Casimir bounds for spins 1 on a centred wheel with 9 spokes

All 10 sites have spin s = 1. H = Σ J Sᵢ·Sⱼ over 18 bonds:
J = 1 on the path 1–2–…–10, 1–9, 1–10, 2–10, 3–10, 4–10, 5–10, 6–10, 7–10, 8–10
Bound E₀, the lowest of its 59,049 energies, by splitting H into solvable pieces.

Bounds are rounded outwards (lower ones down, upper ones up). Gaps, the slack and its shares come from the printed numbers.

If H is a sum of pieces, E₀ is at least the sum of their lowest eigenvalues. S(A) sums the spins on the sites A, so S(A)² = Σ s(s+1) + 2Σ Sᵢ·Sⱼ. Two such spins of sizes a and b, coupled to c (written a ⊗ b → c), have S(A)·S(B) = [c(c+1) − a(a+1) − b(b+1)]/2. Images are under the 18 symmetries generated by (2 9)(3 8)(4 7)(5 6) and (1 2 3 4 5 6 7 8 9).

Minimizing each bond, E₀ ≥ −18×1×(1 + 1) = −36. That would need S₁₀·S(1…9) = −9×2 = −18, below its minimum −10.

A star is a site with some of its neighbours. A linear program shares the couplings among stars:
  0.5 S₁₀·S(1…9) ≥ −0.5×1×(9 + 1) = −5
  0.5 S₁·S(2,9,10) ≥ −0.5×1×(3 + 1) = −2 [9 images]
Pairs in several pieces get their full J: 2×0.5 = 1 on 1–2, 1–10 (and pairs equivalent by symmetry). So E₀ ≥ −5 − 9×2 = −23. No weights do better: ⟨Sᵢ·Sⱼ⟩ = −13/9 on 1–2, 1–9, 2–3, 3–4, 4–5, 5–6, 6–7, 7–8, 8–9; −10/9 on 1–10, 2–10, 3–10, 4–10, 5–10, 6–10, 7–10, 8–10, 9–10 obeys all such inequalities at this energy. But it makes S(1,2,10)² = 6 + 2×(−13/9 − 2×10/9) = −4/3, below its minimum 0.

Adding triangles:
  0.25 S₁·S(2,9) ≥ −0.25×1×(2 + 1) = −0.75 [9 images]
  0.25 S(1,2,10)² ≥ 0 [9 images]
Pairs in several pieces get their full J: 0.5 + 2×0.25 = 1 on 1–2; 2×0.5 = 1 on 1–10 (and pairs equivalent by symmetry). Subtract the squares' s(s+1) terms, 6.75×2 = 13.5. So E₀ ≥ −9×0.75 − 13.5 = −20.25. Bicliques such as S(1,3)·S(2,10) gain nothing.

S(A)², S(B)² and S(A)·S(B) commute, so mixed pieces are solvable too, bonded or not:
  (11/26) S₁₀·S(1…9) + (43/416) S(1…9)² is least at 1 ⊗ 2 → 1: (11/26)×(−3) + (43/416)×6 = −135/208
  −(15/52) S₁·S(3…8,10) + (15/208) S(3…8,10)² is least at 1 ⊗ 2 → 3: −(15/52)×2 + (15/208)×6 = −15/104 [9 images]
  −(1/52) S(1,2,3)·S(5,6,7,8) + (3/416) S(1,2,3)² + (3/416) S(5,6,7,8)² is least at 3 ⊗ 4 → 7: −(1/52)×12 + (3/416)×12 + (3/416)×20 = 0 [9 images]
  −(11/104) S₁·S(3,8) + (11/416) S(3,8)² is least at 1 ⊗ 2 → 3: −(11/104)×2 + (11/416)×6 = −11/208 [9 images]
Pairs in several pieces get their full J: 43/208 + 5×15/104 + 5×3/208 = 1 on 1–2; 43/208 + 4×15/104 + 3×3/208 − 2×1/52 − 2×11/104 − 2×15/52 = 0 on 1–3; 43/208 + 3×15/104 + 3/208 − 4×1/52 − 2×15/52 = 0 on 1–4; 43/208 + 3×15/104 + 11/208 − 6×1/52 − 2×15/52 = 0 on 1–5; 11/26 + 6×15/104 − 15/52 = 1 on 1–10 (and pairs equivalent by symmetry). Subtract the squares' s(s+1) terms, (333/52)×2 = 333/26. So E₀ ≥ −135/208 − 9×15/104 − 9×11/208 − 333/26 = −198/13.

Any state's mean energy bounds E₀ from above. A collinear state with 2, 3, 5, 7, 9 down frustrates 1–10, 2–3, 4–10, 6–10, 8–10 and gives −13×1 + 5×1 = −8. In a coupled state Sᵢ acts as gᵢS(A) (projection theorem), with g = 1 at first. Joining A to B adds the energy K times the product S(A)·S(B), where K = Σ J gᵢgⱼ over the bonds between them:
  Align S(2,4) to 2: g = 1/2.
  Align S(5,7) to 2: g = 1/2.
  Align S(8,10) to 2: g = 1/2, inner bonds 1×1 = 1.
  S(5,7) with S₆, 2 ⊗ 1 → 1: product (2 − 6 − 2)/2 = −3, K = 2×1×(1/2) = 1, energy −3; g scales by (6 − 3)/2 = 3/2 and −1/2.
  S(2,4) with S₃, 2 ⊗ 1 → 1: product (2 − 6 − 2)/2 = −3, K = 2×1×(1/2) = 1, energy −3; g scales by (6 − 3)/2 = 3/2 and −1/2.
  S(5,6,7) with S(8,10), 1 ⊗ 2 → 1: product (2 − 2 − 6)/2 = −3, K = 3×1×(1/2)×(3/4) + 1×(−1/2)×(1/2) = 0.875, energy −2.625; g scales by (2 − 3)/2 = −1/2 and 3/2.
  S(2,3,4) with S₉, 1 ⊗ 1 → 2: product (6 − 2 − 2)/2 = 1, K = 0, energy 0; g scales by 1/2 and 1/2.
  S(2,3,4,9) with S(5,6,7,8,10), 2 ⊗ 1 → 1: product (2 − 6 − 2)/2 = −3, K = 2×1×(3/8)×(3/4) + 1×(−1/4)×(3/4) + 1×(−3/8)×(3/8) + 2×1×(1/2)×(3/4) = 63/64, energy −189/64; g scales by (6 − 3)/2 = 3/2 and −1/2.
  S₁ with S(2…10), 1 ⊗ 1 → 0: product (0 − 2 − 2)/2 = −2, K = 1×(9/16) + 1×(3/4) + 1×(−3/8) = 0.9375, energy −1.875.
So E₀ ≤ 1 − 2×3 − 2.625 − 189/64 − 1.875 = −797/64, with S = 0.

method | certified E₀ | relative gap to −13.709
18 bonds | ≥ −36.000 | 163%
+ 538 stars | ≥ −23.000 | 68%
+ 9 triangles | ≥ −20.250 | 48%
+ 9 bicliques | ≥ −20.250 | 48%
28 pieces as above | ≥ −15.231 | 11%
SDP, ⟨O†O⟩ ≥ 0 for O linear in the spins (5 moments, <0.1 s) | ≥ −19.235 | 40%
SDP, O quadratic (80 moments, <0.1 s) | ≥ −14.303 | 4.3%
collinear | ≤ −8.000 | 42%
coupled | ≤ −12.453 | 9.2%
matrix-product state (51 multiplets kept, S = 0, 0.6 s) | ≤ −13.709 | 0

Uncertified ⟨Sᵢ·Sⱼ⟩, averaged over images, in the matrix-product state (coupled state in brackets): −1.301 (−1.161) on 1–2, −0.222 (−0.222) on 1–10. The last split's slack, −13.709 + 15.231 = 1.522, divides among its pieces by how far their means in that state (from unrounded correlations) exceed their minima:
piece | mean | minimum | share with images
−(15/52) S₁·S(3…8,10) + (15/208) S(3…8,10)² | −0.0204 | −15/104 | 73%
−(11/104) S₁·S(3,8) + (11/416) S(3,8)² | −0.0285 | −11/208 | 14%
−(1/52) S(1,2,3)·S(5,6,7,8) + (3/416) S(1,2,3)² + (3/416) S(5,6,7,8)² | 0.0196 | 0 | 12%
(11/26) S₁₀·S(1…9) + (43/416) S(1…9)² | −0.6394 | −135/208 | 1%